A donor in a flat parabolic wire and a perpendicular magnetic field

The confinement has ω_x = 4, and B = 1 lies along z. In effective atomic units and without spin, H = ½(p + A)² + 8x² − 1/r, with A = (0, x). Enclose E, the second level with even parity under (x, y) → (−x, −y), in the 2D continuum.

Bounds, including intermediate ones, are rounded outwards (lower ones down, upper ones up). Gaps and percentages come from the printed numbers.

Expanded, H = H₀ − 1/r with H₀ = ½p² + 8.5x² + x p_y. Its normal modes have Ω⁴ − 17Ω² = 0, or Ω = 0 and 4.123. So its spectrum in the sector starts at E₀ ≈ 2.062.

Giving 0.2p² to the attraction puts its level n = 3/2 at −(2/9)/0.4. Then H₀ − 0.2p² has Ω⁴ − 10.2Ω² = 0, or Ω = 0 and 3.1937, so it's at least 1.5968. Together, E ≥ 1.0412.

To prove E ≥ ε, show that H − ε has at most one negative eigenvalue. For a share t of the kinetic energy, write H − ε = [t(p² + λ²)/2 − 1/r] + W. The bracket is diagonal in the Sturmians, which are Coulomb functions with the common exponent λ and ⟨1/r⟩ = 1. Its entries are tλn − 1, with n = radial nodes + |m| + ½, so only the first few are negative. If W ≥ 0, then W ≥ WP(PWP)⁻¹PW for any projector P (Aronszajn), and with P on a few Sturmians that leaves a finite matrix. For one function φ, with w = ⟨s, Wφ⟩ on each Sturmian s, the determinant changes sign, so that one negative eigenvalue is lifted, if ⟨φ, Wφ⟩ + Σw²/(tλn − 1) < 0. Sturmians left out of a table have w = 0.

Take t = 0.34, λ = 1.8 and ε = 1.12. Then H₀ − 0.17p² has Ω⁴ − 11.22Ω² = 0, or Ω = 0 and 3.3496, so it's at least 1.6748. That is at least ε + tλ²/2 = 1.6708, so W ≥ 0. For the single Sturmian φ with n, m = 3/2, 0,
  Wφ = [1.782/r − 2.74 + 8.5x² + x p_y]φ.
The table has each operator's element between s and φ at λ = 1. By scaling, w is their sum with the weights −2.74/1.8 ≈ −1.5222, 8.5/1.8³ ≈ 1.4575 and 1/1.8 ≈ 0.55556, plus 1.782 for s = φ.
s (n, m) | overlap | x² | x p_y | w | tλn − 1 | w²/(tλn − 1)
1/2, 0 | −1/2 | −9/8 | 0 | −0.8786 | −0.694 | −1.112
3/2, 0 | 3/2 | 39/8 | 0 | 6.604 | −0.082 | −531.9
5/2, 0 | −1 | −63/8 | 0 | −9.956 | 0.53 | 187.0
5/2, 2 | 0 | −25√6/16 | −√6/4 | −5.919 | 0.53 | 66.10
5/2, −2 | 0 | −25√6/16 | √6/4 | −5.238 | 0.53 | 51.77
7/2, 0 | 0 | 45/8 | 0 | 8.198 | 1.142 | 58.85
7/2, 2 | 0 | 11√30/16 | √30/8 | 5.869 | 1.142 | 30.16
7/2, −2 | 0 | 11√30/16 | −√30/8 | 5.108 | 1.142 | 22.85
9/2, 0 | 0 | −3/2 | 0 | −2.186 | 1.754 | 2.724
9/2, 2 | 0 | −3√10/8 | 0 | −1.728 | 1.754 | 1.702
9/2, −2 | 0 | −3√10/8 | 0 | −1.728 | 1.754 | 1.702
The last column and ⟨φ, Wφ⟩ = 6.604 add up to −100 < 0. That lifts one of the two negative eigenvalues, so E ≥ 1.12.

Now P takes all Sturmians with n ≤ N. The upper bound is Rayleigh–Ritz's in the same shells, with its own λ, and both are checked in interval arithmetic.
N | functions | λ | t | lower | upper | gap/binding | seconds, given λ
3/2 | 2 | 2.4 | 0.18 | 1.34 | 8.4 | 28 | 0.01
5/2 | 5 | 1.9 | 0.21 | 1.45 | 3.8 | 9.3 | 0.01
9/2 | 13 | 2.5 | 0.11 | 1.60 | 2.56 | 3.8 | 0.01
13/2 | 25 | 3 | 0.066 | 1.69 | 2.19 | 2.0 | 0.02
19/2 | 50 | 4 | 0.034 | 1.754 | 2.02 | 1.1 | 0.02
27/2 | 98 | 3 | 0.052 | 1.773 | 1.883 | 0.43 | 0.03
39/2 | 200 | 4 | 0.031 | 1.781 | 1.828 | 0.19 | 0.09
55/2 | 392 | 5 | 0.0194 | 1.798 | 1.8113 | 0.053 | 0.5
73/2 | 685 | 6 | 0.0134 | 1.8049 | 1.8082 | 0.013 | 2
With E₀ ≈ 2.06155, the binding energy obeys 0.2533 ≤ E₀ − E ≤ 0.2567, and relative gaps use its lower end. The earlier lower bounds fall short of the best upper one by 303% (shared kinetic energy) and 272% (one-function projection).

Keeping only the lowest angular momenta, at N = 39/2 and the same λ, with t searched afresh:
max abs(m) | its weight in ψ at N = 73/2 (uncertified) | lower | upper
0 | 0.2330 | 1.14 | 6.4
2 | 0.3554 | 1.52 | 3.3
4 | 0.1983 | 1.67 | 2.49
6 | 0.1032 | 1.736 | 2.17
8 | 0.0530 | 1.762 | 2.01

The best Ritz function's moments (uncertified) are ⟨1/r⟩ ≈ 0.476, ⟨x²⟩ ≈ 0.121, ⟨y²⟩ ≈ 10.3 and ⟨L_z⟩ ≈ 0.0804.

Other levels, bounded the same way:
sector | level | lower | upper | level − E ≥ | ≤
odd m | 1 | 1.6244 | 1.6258 | −0.1838 | −0.1791
even m | 1 | −1.12972 | −1.12970 | −2.93792 | −2.93460